Density-matrix bounds for the methyl anion (CH₃⁻) as the orbital space grows

The model geometry is C3v, with these bond lengths in Å: each C–H 1.14. Angle: H1–C–H2 100°. H(M) is the Coulomb Hamiltonian of 8 electrons in the 4 highest filled orbitals of restricted Hartree–Fock/cc-pVDZ and the first M − 4 of their MP2 natural virtual orbitals, with 1 inner orbital (1 a′) kept full. This finite model is defined by its integrals in double precision, and its lower bounds say nothing about the continuum.

Orbitals (Cs labels; main atomic weights; outer means beyond the valence shells):
1 (a′): σ(C–H); C 2s 50%, H 1s 46%
2 (a′): σ(C–H1); C 2p 48%, H1 1s 35%
3 (a″): σ(C–H2, C–H3); H2/H3 1s 52%, C 2p 48%
4 (a′): on C; C 2p 77%, C 2s 16%
5 (a′): σ*(C–H1); C 2p 48%, H1 1s 29%
6 (a″): σ*(C–H2, C–H3); C 2p 48%, H2/H3 1s 44%
7 (a′): partly outer C p
8 (a′): partly outer
9 (a′), 10 (a″): outer
11 (a′): outer C d

E(M) is its lowest singlet eigenvalue, in millihartree (mEh) from the Hartree–Fock determinant Φ, at −39.4836 hartree. How tight are the lower bounds at M = 6, 7, 8, 10 and 11, and does a bound for one space hold in the next?

Energy bounds are rounded outwards (lower ones down, upper ones up), and the tabulated MP2, CCSD and CCSD(T) energies towards E. The gaps and percentages that follow come from the printed numbers.

⟨H⟩ is linear in the one- and two-electron density matrices (the moments), so its minimum under conditions that every state obeys is a lower bound, here certified in interval arithmetic. The minimizing moments are called the optimum. With annihilators a, occupations n = a†a and their total N, ⟨B†B⟩ ≥ 0 for any linear combination B of monomials aa (D), a†a† (Q) or a†a (G). For aaa (T1) or a†aa (T2), the three-electron terms cancel in ⟨B†B + BB†⟩ ≥ 0. The moments are spin-invariant, and obey the sum rules ⟨X(N − 8)⟩ = ⟨XS_z⟩ = 0 for X = 1 or a†a.

The MP2 occupations of orbitals 5 to 11 are 0.021, 0.021, 0.018, 0.014, 0.0089, 0.0089, 0.0066. Full CI gives the trial states Ψ, which are numerically exact.
M | determinants | totally symmetric singlet functions | distinct moments | E ≤
6 | C(6,4)² = 225 | 57 | 204 | −28.6781
7 | C(7,4)² = 1,225 | 260 | 365 | −53.4028
8 | C(8,4)² = 4,900 | 924 | 616 | −82.385
10 | C(10,4)² = 44,100 | 7,028 | 1,391 | −103.432
11 | C(11,4)² = 108,900 | 16,542 | 2,041 | −115.43

Lower bounds, each with its gap over the correlation energy −E(M) and its seconds (– was not run):
M | DQ | DQG | DQG+T1 | DQG+T1+T2
6 | −68.5 (139%, 0.05) | −29.864 (4.1%, 0.1) | −29.314 (2.2%, 0.2) | −28.6998 (0.076%, 0.7)
7 | −244.9 (359%, 0.09) | −56.95 (6.6%, 0.2) | −54.879 (2.8%, 0.4) | −53.5086 (0.20%, 2.3)
8 | −514 (524%, 0.2) | −96.23 (17%, 0.4) | −86.41 (4.9%, 1.1) | −82.695 (0.38%, 7.1)
10 | −718 (594%, 1.3) | −129.8 (25%, 2.1) | −114.22 (10%, 5.3) | −103.956 (0.51%, 61)
11 | −868 (652%, 4.1) | −147.1 (27%, 5.9) | −132.29 (15%, 13) | –

At M = 6 (moments are uncertified), the DQG optimum violates T1, for example on orbitals 2 [σ(C–H1)], 3 [σ(C–H2, C–H3)], 4 [on C], 5 [σ*(C–H1)] and 6 [σ*(C–H2, C–H3)]. Take B₁ = a₆↓a₆↑a₅↑, B₂ = a₅↑a₄↓a₄↑, B₃ = a₆↑a₃↓a₂↑ and B₄ = a₅↑a₂↓a₂↑, with {B₂†, B₃} = 0 (braces are anticommutators).
rounded mean of | Ψ | DQG
{B₁†, B₁} = n₅↑n₆↑n₆↓ + (1−n₅↑)(1−n₆↑)(1−n₆↓) = 1 − n₅↑ − n₆↑ − n₆↓ + n₅↑n₆↑ + n₅↑n₆↓ + n₆↑n₆↓ | 0.98069 | 0.98395
{B₂†, B₂} = n₄↑n₄↓n₅↑ + (1−n₄↑)(1−n₄↓)(1−n₅↑) | 0.00897 | 0.00865
{B₃†, B₃} = n₂↑n₃↓n₆↑ + (1−n₂↑)(1−n₃↓)(1−n₆↑) | 0.00503 | 0.00447
{B₄†, B₄} = n₂↑n₂↓n₅↑ + (1−n₂↑)(1−n₂↓)(1−n₅↑) | 0.00236 | 0.00126
{B₁†, B₂} = [n₅↑ + (1−n₅↑)]a†₆↑a†₆↓a₄↓a₄↑ = a†₆↑a†₆↓a₄↓a₄↑ | −0.03512 | −0.03995
{B₁†, B₃} = −[n₆↑ + (1−n₆↑)]a†₅↑a†₆↓a₃↓a₂↑ = −a†₅↑a†₆↓a₃↓a₂↑ | −0.03853 | −0.04228
{B₁†, B₄} = [n₅↑ + (1−n₅↑)]a†₆↑a†₆↓a₂↓a₂↑ = a†₆↑a†₆↓a₂↓a₂↑ | −0.01324 | −0.00554
{B₂†, B₄} = [n₅↑ + (1−n₅↑)]a†₄↑a†₄↓a₂↓a₂↑ = a†₄↑a†₄↓a₂↓a₂↑ | 0.00295 | 0.00322
{B₃†, B₄} = [n₂↑ + (1−n₂↑)]a†₃↓a†₆↑a₅↑a₂↓ = a†₃↓a†₆↑a₅↑a₂↓ | 0.00115 | 0.00078
For B = B₁ + 10B₂ + 9B₃ − 20B₄, the last column gives ⟨B†B + BB†⟩ = 0.98395 + 100×0.00865 + 81×0.00447 + 400×0.00126 − 20×0.03995 − 18×0.04228 + 40×0.00554 − 400×0.00322 − 360×0.00078 = −0.19222, against 0.76878 in Ψ. Alone, this 4×4 block gives E ≥ −29.850, closing 1.2% of the gap.

At M = 6, the DQG optimum violates T2, for example on orbitals 2 [σ(C–H1)], 3 [σ(C–H2, C–H3)] and 4 [on C]. Take B₁ = a†₃↓a₄↑a₂↑, B₂ = a†₂↓a₄↑a₃↑ and B₃ = a†₄↓a₃↑a₂↑.
rounded mean of | Ψ | DQG
{B₁†, B₁} = n₂↑(1−n₃↓)n₄↑ + (1−n₂↑)n₃↓(1−n₄↑) = n₃↓ − n₂↑n₃↓ + n₂↑n₄↑ − n₃↓n₄↑ | 0.0056 | 0.0056
{B₂†, B₂} = (1−n₂↓)n₃↑n₄↑ + n₂↓(1−n₃↑)(1−n₄↑) | 0.0056 | 0.0056
{B₃†, B₃} = n₂↑n₃↑(1−n₄↓) + (1−n₂↑)(1−n₃↑)n₄↓ | 0.0032 | 0.0021
{B₁†, B₂} = −[n₄↑ + (1−n₄↑)]a†₂↑a†₂↓a₃↓a₃↑ = −a†₂↑a†₂↓a₃↓a₃↑ | −0.0018 | −0.0008
{B₁†, B₃} = −[n₂↑ + (1−n₂↑)]a†₄↑a†₄↓a₃↓a₃↑ = −a†₄↑a†₄↓a₃↓a₃↑ | −0.0029 | −0.0032
{B₂†, B₃} = [n₃↑ + (1−n₃↑)]a†₄↑a†₄↓a₂↓a₂↑ = a†₄↑a†₄↓a₂↓a₂↑ | 0.0029 | 0.0032
For B = B₁ − B₂ + 2B₃, the last column gives ⟨B†B + BB†⟩ = 0.0056 + 0.0056 + 4×0.0021 + 2×0.0008 − 4×0.0032 − 4×0.0032 = −0.0044, against 0.0044 in Ψ. Alone, this 3×3 block gives E ≥ −29.818, closing 3.9% of the gap.

At M = 7, the DQG optimum violates T1, for example on orbitals 1 [σ(C–H)], 4 [on C] and 7 [partly outer C p]. Take B₁ = a₇↑a₁↓a₁↑ and B₂ = a₇↑a₄↑a₁↓.
rounded mean of | Ψ | DQG
{B₁†, B₁} = n₁↑n₁↓n₇↑ + (1−n₁↑)(1−n₁↓)(1−n₇↑) = 1 − n₁↑ − n₁↓ − n₇↑ + n₁↑n₁↓ + n₁↑n₇↑ + n₁↓n₇↑ | 0.0085 | 0.0083
{B₂†, B₂} = n₁↓n₄↑n₇↑ + (1−n₁↓)(1−n₄↑)(1−n₇↑) | 0.0017 | 0.0006
{B₁†, B₂} = −[n₁↓n₇↑ − (1−n₁↓)(1−n₇↑)]a†₁↑a₄↑ = (1 − n₁↓ − n₇↑)a†₁↑a₄↑ | −0.0026 | −0.0029
In the last column the cross term's size exceeds the Cauchy–Schwarz limit √(0.0083×0.0006) = 0.0022. For B = B₁ + 3B₂, ⟨B†B + BB†⟩ = 0.0083 + 9×0.0006 − 6×0.0029 = −0.0037, against 0.0082 in Ψ. Alone, this 2×2 block gains next to nothing.

At M = 7, the DQG optimum violates T2, for example on orbitals 1 [σ(C–H)], 4 [on C] and 7 [partly outer C p]. Take B₁ = a†₁↓a₇↑a₄↑ and B₂ = a†₄↓a₇↑a₄↑.
rounded mean of | Ψ | DQG
{B₁†, B₁} = (1−n₁↓)n₄↑n₇↑ + n₁↓(1−n₄↑)(1−n₇↑) = n₁↓ − n₁↓n₄↑ − n₁↓n₇↑ + n₄↑n₇↑ | 0.0040 | 0.0041
{B₂†, B₂} = n₄↑(1−n₄↓)n₇↑ + (1−n₄↑)n₄↓(1−n₇↑) | 0.0017 | 0.0001
{B₁†, B₂} = −[n₄↑n₇↑ − (1−n₄↑)(1−n₇↑)]a†₄↓a₁↓ = (1 − n₄↑ − n₇↑)a†₄↓a₁↓ | −0.0012 | −0.0016
In the last column the cross term's size exceeds the Cauchy–Schwarz limit √(0.0041×0.0001) = 0.0006. For B = B₁ + 2B₂, ⟨B†B + BB†⟩ = 0.0041 + 4×0.0001 − 4×0.0016 = −0.0019, against 0.0060 in Ψ. Alone, this 2×2 block gives E ≥ −56.93, closing 0.6% of the gap.

The best bounds enclose the fall in E at each step. The last two columns name the first trial state that lies below the smaller space's lower bound.
step | at least | at most | undercuts DQG | undercuts DQ
6 → 7 | −28.6998 − (−53.4028) = 24.703 | −28.6781 − (−53.5086) = 24.8305 | M = 7 | M = 8
7 → 8 | −53.5086 − (−82.385) = 28.8764 | −53.4028 − (−82.695) = 29.2922 | M = 8 | none here
8 → 10 | −82.695 − (−103.432) = 20.737 | −82.385 − (−103.956) = 21.571 | M = 10 | none here
10 → 11 | −103.956 − (−115.43) = 11.474 | −103.432 − (−132.29) = 28.858 | none here | none here
So a bound does not carry over: the best one for M = 6, 7, 8 or 10 is provably false in the next space.

Floating-point approximations, and the side of E(M) on which the bounds put them:
M | MP2 | CCSD | CCSD(T)
6 | −21.4 above | −28.527 above | −28.636 above
7 | −43.8 above | −52.97 above | −53.279 above
8 | −68.0 above | −81.70 above | −82.12 above
10 | −87.5 above | −102.46 above | −103.05 above
11 | −98.3 above | −114.28 above | −114.99 above
With all 24 virtual orbitals, MP2 gives −164.5.